Weighted clusters for a compass–Heisenberg-type model on the Shastry–Sutherland lattice, K = (−1, −1), J = 0.2

Spins 1/2 with Pauli matrices σ = (X, Y, Z) sit on the infinite Shastry–Sutherland lattice (a square lattice with orthogonal diagonal dimers, equivalent to the tiling 3².4.3.4). Its 2D cell has four sites (A1 to A4), and A2(−1,0) is A2 shifted by (−1,0) cells. Each cell's ten bonds form two symmetry classes:
class 1, K₁ = −1: x-bonds A1–A2, A1–A3, A2–A4, A3–A4; y-bonds A1–A2(−1,0), A1–A3(0,1), A2–A4(0,1), A3–A4(−1,0) (making a connected net)
class 2, K₂ = −1: x-bond A1–A4(−1,1); y-bond A2–A3 (making dimers)
H = Σ K σᵞᵢσᵞⱼ + J Σ σᵢ·σⱼ counts each bond once, with J = 0.2. Here γ is the bond's own axis. Bound the ground-state energy per site, e.

Bounds are rounded outwards (lower ones down, upper ones up). Unless stated otherwise, gaps and percentages come from the printed numbers.

Let k₁, k₂ be the means of ⟨σᵞσᵞ⟩ over each class and c₁, c₂ those of ⟨σ·σ⟩ over each class. Then e = −2k₁ − 0.5 k₂ + 0.4 c₁ + 0.1 c₂. A symmetry that permutes the bonds' axes permutes X, Y and Z with them, by a rotation that includes time reversal if the permutation is odd. One bond is diagonal in Bell states, with levels 0.4, 1.2, −0.8, −0.8. Term by term, e ≥ −(5/2) × 0.8 = −2.0000.

Any state bounds e from above. These repeat a unit along the given cell vectors, perhaps with commuting or disjoint gates on top, so that interval arithmetic can evaluate them on the infinite lattice.
optimized unit | repeated by | e ≤
eight unentangled spins | (1,1) (1,−1) | −1.1807
eight spins with 20 commuting gates exp(−iθSᶻSᶻ), one a bond, in local axes | (1,1) (1,−1) | −1.2227
one 16-site cluster | (2,−2) (1,1) | −1.2163
one 16-site cluster joined by three 4-site gates | (2,0) (0,2) | −1.2294

For Anderson's cluster bound, spread one cell's total couplings, −8 for k₁, −2 for k₂, 1.6 for c₁ and 0.4 for c₂, over the matching terms in a cluster, to make an operator W. Averaged over its symmetry copies, ⟨W⟩ = 4e in the ground state, so e ≥ λ/4 for its lowest eigenvalue λ. The weights can be tuned, and other terms added with weights that cancel over equivalent places, since neither changes that average. These are six of 50 clusters tried with tuned weights, each the best trade-off of bound and simplicity in its size range, except V, picked as a weaker contrast:
I, a class-1 square with one of its eight neighbours: A1, A2, A4(0,1), A3(0,1), A1(1,0)
II, a class-1 bond with five of its seven neighbours: A1, A2, A3, A4(0,1), A3(0,1), A4, A1(1,0)
III, A1 with its five neighbours and three further sites: A1, A4(−1,1), A2, A3, A4, A2(−1,0), A3(0,1), A4(−1,0), A4(0,1)
IV, A1 with its five neighbours and five further sites: A1, A4(−1,1), A2, A3, A4, A2(−1,0), A3(0,1), A4(−1,0), A4(0,1), A1(1,0), A1(0,−1)
V, a triangle with six of its eight neighbours and two further sites: A1, A2, A3, A2(−1,0), A3(0,1), A4(−1,0), A4(0,1), A1(1,0), A1(0,−1), A2(0,1), A3(−1,0)
VI, a class-2 bond with its six neighbours and six further sites: A1, A4(−1,1), A2(−1,0), A3(0,1), A2(0,1), A3(−1,0), A2, A3, A2(−1,1), A3(−1,1), A1(−1,0), A1(0,1), A4(−1,0), A4(0,1)

The table has certified lower bounds on e, with the number of free weights in brackets. The gap is from a row's best bound to the best trial state's energy, relative to that energy's magnitude, 1.2294.
cluster | sites | bonds by class | equal weights | tuned weights | added pair terms | added four-site terms | gap | seconds
I | 5 | 5+1 | −1.4040 | −1.3670 (8) | −1.3484 (19) | −1.3443 (31) | 9.3% | 0.1
II | 7 | 8+2 | −1.3971 | −1.3191 (16) | −1.3070 (50) | not run | 6.3% | 0.9
III | 9 | 12+2 | −1.3122 | −1.2992 (12) | −1.2833 (42) | not run | 4.4% | 1
IV | 11 | 14+4 | −1.3143 | −1.2842 (16) | −1.2725 (65) | not run | 3.5% | 18
V | 11 | 12+5 | −1.3399 | −1.2955 (14) | −1.2874 (52) | not run | 4.7% | 13
VI | 14 | 20+5 | −1.3019 | −1.2731 (12) | −1.2631 (48) | not run | 2.7% | 65
On VI, tuned weights close 40% of the gap from −1.3019 and added pair terms 14%.

Number the sites of VI from 1 to 14. Each row's terms share its weight evenly.
for | terms | equal weight | mean in a ground state of that W | tuned weight
k₁ | 1–3, 1–4, 2–3, 2–4 | −1.6 | 0.699 | −3.42
k₁ | 1–7, 1–8, 2–9, 2–10 | −1.6 | 0.357 | −2.47
k₁ | 3–11, 3–13, 4–12, 4–14 | −1.6 | 0.429 | −1.24
k₁ | 5–12, 5–14, 6–11, 6–13 | −1.6 | 0.539 | −0.2
k₁ | 7–14, 8–13, 9–12, 10–11 | −1.6 | 0.737 | −0.67
k₂ | 1–2 | −0.4 | 0.459 | −1.03
k₂ | 3–6, 4–5 | −0.8 | 0.709 | −0.53
k₂ | 7–8, 9–10 | −0.8 | 0.861 | −0.44
c₁ | 1–3, 1–4, 2–3, 2–4 | 0.32 | 0.495 | 0.8
c₁ | 1–7, 1–8, 2–9, 2–10 | 0.32 | −0.237 | 0.75
c₁ | 3–11, 3–13, 4–12, 4–14 | 0.32 | −0.126 | 0.05
c₁ | 5–12, 5–14, 6–11, 6–13 | 0.32 | 0.093 | −0.03
c₁ | 7–14, 8–13, 9–12, 10–11 | 0.32 | 0.574 | 0.03
c₂ | 1–2 | 0.08 | 0.968 | 0.31
c₂ | 3–6, 4–5 | 0.16 | 0.978 | 0.03
c₂ | 7–8, 9–10 | 0.16 | 0.993 | 0.06
Equal weights let k₁ be 0.357 on 1–7 but 0.737 on the equivalent 7–14. Tuning gives these two terms the weights −0.62 and −0.17, and both means become 0.561 in a mixture of the tuned W's lowest states. With these rounded weights, interval Cholesky factorization proves W ≥ −5.0924, so e ≥ −1.2731.

That optimum still tells apart operators that the lattice makes equivalent. Added terms equalize the sets (a), (b) and (c) in turn, each the best of up to four tried, using seven of the 36 further free weights.
set | added terms | mean just before its turn | weight
(a) | Y₁Y₂ | 0.557 | 0.11
(a) | X₃X₆, X₄X₅ | 0.499 | −0.26
(a) | X₇X₈, X₉X₁₀ | 0.596 | 0.15
(b) | Z₁Z₃, Z₁Z₄, Z₂Z₃, Z₂Z₄ | 0.115 | −0.27
(b) | Z₁Z₇, Z₁Z₈, Z₂Z₉, Z₂Z₁₀ | 0.118 | −0.01
(b) | Z₃Z₁₃, Z₄Z₁₄, Z₃Z₁₁, Z₄Z₁₂ | 0.092 | −0.16
(b) | Z₅Z₁₄, Z₆Z₁₃, Z₆Z₁₁, Z₅Z₁₂ | 0.116 | 0.28
(b) | Z₇Z₁₄, Z₈Z₁₃, Z₁₀Z₁₁, Z₉Z₁₂ | 0.172 | 0.16
(c) | Y₃Y₄ | 0.575 | −0.2
(c) | X₁₁X₁₃, X₁₂X₁₄ | 0.647 | 0.2
The 16 earlier weights are now −4.06, −2.09, −2.77, 0.65, 0.27, −1.06, −0.68, −0.26, 1.09, 0.59, 0.82, −0.53, −0.37, 0.4, −0.14, 0.14. With this rounding, W ≥ −5.0630, so e ≥ −1.2658, a gain of 0.0073. With unrounded weights, the three steps bring 50.6%, 25.6% and 23.8% of the gain. The table's −1.2631 comes from a separate certificate, with all 48 free weights tuned to seven decimals.

The best lower bound is the table's entry for VI with added pair terms, whose certificate isn't printed. So −1.2631 ≤ e ≤ −1.2294, which is 0.0487 to 0.0824 below the unentangled state's −1.1807. Diagonalizing 16 sites with periods (2,0) (0,2) gives an uncertified −1.2555.
uncertified mean | optimum of cluster VI | best trial state | difference × coefficient in e
k₁ | 0.5519 | 0.5411 | 0.0216
k₂ | 0.6351 | 0.5999 | 0.0176
c₁ | 0.1482 | 0.1387 | −0.0038
c₂ | 0.9909 | 0.9729 | −0.0018
The last column adds up to 0.0336, which differs from cluster VI's gap of 0.0337 owing to rounding.

Retuning cluster IV, without added terms, at other values of J gives these bounds, beside its uncertified means:
J | e ≥ | k₁ | k₂ | c₁ | c₂
−0.4 | −2.4253 | 0.58 | 0.59 | 0.97 | 0.99
−0.2 | −1.9421 | 0.58 | 0.60 | 0.95 | 0.98
0 | −1.4908 | 0.59 | 0.62 | 0.59 | 0.98
0.4 | −1.1257 | 0.54 | 0.66 | 0.11 | 1.00
0.6 | −1.0831 | −0.06 | 0.48 | −0.92 | 0.47
1 | −1.9117 | −0.25 | 0.30 | −1.27 | 0.57
Used as a trial state at another J, the original ground state has energy e + (2c₁ + 0.5 c₂)(J − 0.2), which can't be below that row's bound. Since e ≤ −1.2294, J = 0.4 gives 2c₁ + 0.5 c₂ ≥ (−1.1257 + 1.2294)/0.2 ≥ 0.518 and J = 0 gives 2c₁ + 0.5 c₂ ≤ (−1.4908 + 1.2294)/(−0.2) ≤ 1.307.